Weighted cluster bounds for the attractive Hubbard model on the Bernal bilayer of honeycomb lattices at n = 1

Spin-½ electrons move on an infinite two-dimensional lattice with sites A, B, C and D in each cell. Each cell's bonds, with the far end's cell offset in brackets, are of two types:
  α (in the layers): A–B, C–D, B–A(1,0), D–C(1,0), B–A(0,1), D–C(0,1), with t = 1
  β (between the layers): B–C, with t = 0.25
Coordination numbers are 3 for A and D, and 4 for B and C.

  H = −Σ_bonds t T_ij + Σ_sites (U/2) q_i²,

with T_ij = Σ_σ (c†_iσ c_jσ + h.c.) and q_i = n_i − 1. Here U = −8. There is n = 1 electron per site, and e is the ground-state energy per site. How well do clusters of 2 to 8 sites, and stars, bound e from below?

Bounds are rounded outwards (lower ones down, upper ones up), and levels are rounded down unless marked “about”. Unless stated otherwise, gaps and percentages come from the printed numbers.

Single bonds. Sharing each site's terms equally among its bonds writes H as a sum of two-site operators h.
  α, 6 per cell (1 = A, 2 = B): h = −T_12 − (4/3) q_1² − q_2². Its covalent and even ionic singlets form [[0, −2], [−2, −7/3]]. With N = 0 to 4 electrons the lowest levels are −7/3, −7/6 − (1/6)√37 ≥ −2.1805, −7/6 − (1/6)√193 ≥ −3.4821, −7/6 − (1/6)√37 ≥ −2.1805 and −7/3.
  β, 1 per cell (1 = B, 2 = C): h = −0.25 T_12 − (q_1² + q_2²). Its covalent and even ionic singlets form [[0, −0.5], [−0.5, −2]]. The levels are −2, −1.25, −1 − 0.5√5 ≥ −2.1181, −1.25 and −2.
The minima add, so e ≥ [6 × (−3.4821) − 2.1181]/4 ≥ −5.7527.

Stars. Give each site its own terms and half of each of its bonds. Its neighbours then enter through a single orbital 2, with hopping ½√(Σt²).
  A and D: Σt² = 3 × 1², so h = −√0.75 T_12 − 4 q_1², with lowest levels −4, −2 − 0.5√19 ≥ −4.1795, −2 − √7 ≥ −4.6458, −2 − 0.5√19 ≥ −4.1795 and −4 for N = 0 to 4.
  B and C: Σt² = 3 × 1² + 0.25², so h = −0.875 T_12 − 4 q_1², with lowest levels −4, −2 − 0.125√305 ≥ −4.1831, −2 − 0.25√113 ≥ −4.6576, −2 − 0.125√305 ≥ −4.1831 and −4 for N = 0 to 4.
So e ≥ [2 × (−4.6458) + 2 × (−4.6576)]/4 = −4.6517.

Upper bounds come from trial states. Uncorrelated sites, filled at random so as to minimize just the on-site terms, have energy −4. A Hartree–Fock state (densities that differ by up to 1.82 on equivalent sites) gives e ≤ −4.3675. Separate strips holding 6/7 of the bonds, in matrix-product states of bond dimension 120, give e ≤ −4.3681. A gap is the distance from a lower bound to −4.3681, relative to the energy −4 + 4.3681 = 0.3681 gained over the uncorrelated sites.

Anderson's clusters. Averaging a ground state over the lattice's symmetries keeps its energy and gives equivalent terms equal means. The equivalent sites are A ~ D and B ~ C. So if a cluster operator h has the same total coefficient, for each type of term, as one cell of H, then 4e = ⟨h⟩, which is at least the lowest level λ of h over all sectors of particle number and Sᶻ. Particle–hole symmetry makes a chemical potential unnecessary. A cluster's means refer to the lowest state of h, or to a mixture if there are several. The table gives the lower bound on e when each total is shared equally, and when the shares are optimized. Sites are named by position, so B10 is site B of cell (1,0).
row | sites | shape | bonds | largest sector | equal weights | optimized | gap | seconds
(a) | A00 B00 C00 | path | 1α 1β | 9 | −5.8556 | −5.6074 | 337% | <0.1
(b) | B00 C00 D00 A01 | path | 2α 1β | 36 | −5.6073 | −5.6073 | 337% | <0.1
(c) | A00 B00 C00 A01 | star | 2α 1β | 36 | −5.1918 | −4.9497 | 158% | <0.1
(d) | B00 C00 D00 A01 A10 | tree | 3α 1β | 100 | −5.1758 | −4.9497 | 158% | 0.1
(e) | A00 B00 C00 A01 A10 | star | 3α 1β | 100 | −4.9313 | −4.7004 | 90% | 0.1
(f) | B00 C00 D00 A01 B01 C01 | 6-ring | 4α 2β | 400 | −4.9523 | −4.9523 | 159% | 0.1
(g) | A00 B00 C00 A01 B01 A10 | tree | 4α 1β | 400 | −4.9538 | −4.6367 | 73% | 0.6
(h) | B00 C00 A01 B01 A10 B10 A11 | 6-ring, one dangling site | 6α 1β | 1225 | −4.8211 | −4.7368 | 100% | 0.9
(i) | A01 B01 C01 A02 B10 A11 B11 | tree | 5α 1β | 1225 | −4.8537 | −4.5632 | 53% | 1
(j) | B00 C00 D00 A01 B01 A10 B10 A11 | 6-ring, two dangling sites | 7α 1β | 4900 | −4.8620 | −4.7368 | 100% | 9
(k) | D01 D10 A11 B11 C11 D11 A12 A21 | tree | 6α 1β | 4900 | −4.6998 | −4.6998 | 90% | 2
With equal weights (f), (g) and (j) each lose to some smaller cluster. Optimized, (g) with 6 sites beats every equal-weight row. At equal size, optimized (g) beats (f), (i) beats (h) and (k) beats (j) despite having fewer bonds.

Number the sites as listed, from 1. Row (a) has bonds α 12, β 23. Its optimized weights round to
  h = −6 T_12 − 0.25 T_23 − 8 q_1² − 8 q_2².
With 0, 1, 2, … electrons the lowest levels are about −16.00, −16.02, −22.429, −22.429, −22.429, −16.02, −16.00. The proved minimum gives e ≥ −22.4293/4 ≥ −5.6074.

Row (e) has bonds α 12 24 25, β 23. Its optimized weights round to
  h = −6(T_12 + T_24 + T_25)/3 − 0.25 T_23 − 8(q_1² + q_4² + q_5²)/3 − 8 q_2².
The levels are about −16.00, −16.02, −18.802, −18.798, −18.802, −18.798, −18.802, −18.798, −18.802, −16.02, −16.00. The proved minimum gives e ≥ −18.8022/4 ≥ −4.7006. A separate certificate, not shown, has less rounded coefficients, and its own minimum over all particle numbers gives −4.7004.

Row (g) has bonds α 12 24 26 45, β 23. Its optimized weights round to
  h = −3.04(T_12 + T_26)/2 − 2.27 T_24 − 0.69 T_45 − 0.25 T_23 − 2.09(q_1² + q_6²)/2 − 5.91 q_4² − 8.13 q_2² + 0.13 q_5².
The levels are about −16.00, −16.23, −18.29, −18.49, −18.547, −18.543, −18.547, −18.543, −18.547, −18.49, −18.29, −16.23, −16.00. The proved minimum gives e ≥ −18.5470/4 ≥ −4.6368. A separate certificate with less rounded coefficients gives −4.6367.

Row (i) has bonds α 12 24 26 56 67, β 23. In its certificate, h is the sum over rows of the coefficient times the average of the operators.
operators | equal share | mean at equal shares (uncertified) | optimized coefficient, rounded
T_ij on α bonds, total −6:
  T_12, T_24 | 2/5 | 1.00 | −2.01
  T_26 | 1/5 | 0.65 | −2.12
  T_56, T_67 | 2/5 | 1.02 | −1.87
q_i² on A and D, total −8:
  q_1², q_4² | 2/3 | 0.89 | −0.76
  q_6² | 1/3 | 0.76 | −7.24
q_i² on B and C, total −8:
  q_2² | 1/4 | 0.75 | −7.47
  q_3² | 1/4 | 1.00 | 0
  q_5², q_7² | 1/2 | 0.88 | −0.53
The terms that leave no choice add −0.25 T_23.
The levels are about −16.00, −16.07, −17.76, −17.78, −18.218, −18.215, −18.253, −18.252, −18.253, −18.215, −18.218, −17.78, −17.76, −16.07, −16.00. The proved minimum gives e ≥ −18.2526/4 ≥ −4.5632. Equal weights let ⟨T_56⟩ exceed ⟨T_26⟩ by 0.37, and the optimum brings both to about 0.73.

Reweighting (i) gains 0.2905, or 60% of its gap at equal weights. By the unrounded bounds of separate runs, reweighting only q_i² gives 74% of that gain and only T_ij gives 6%.

The gap 0.1951 of (i) splits among the terms of H by the difference of their uncertified means:
term | coefficient per site | mean in the bound | in the best trial state | part of the gap
T_ij on α bonds | −1.5 | 0.7300 | 0.4551 | 0.412
T_ij on β bonds | −0.0625 | 0.1713 | 0.0981 | 0.005
q_i² on A and D | −2 | 0.8659 | 0.9205 | −0.109
q_i² on B and C | −2 | 0.8628 | 0.9192 | −0.113

Result: −4.5632 ≤ e ≤ −4.3681, a gap of 53%. The lower bound comes from row (i), as worked above.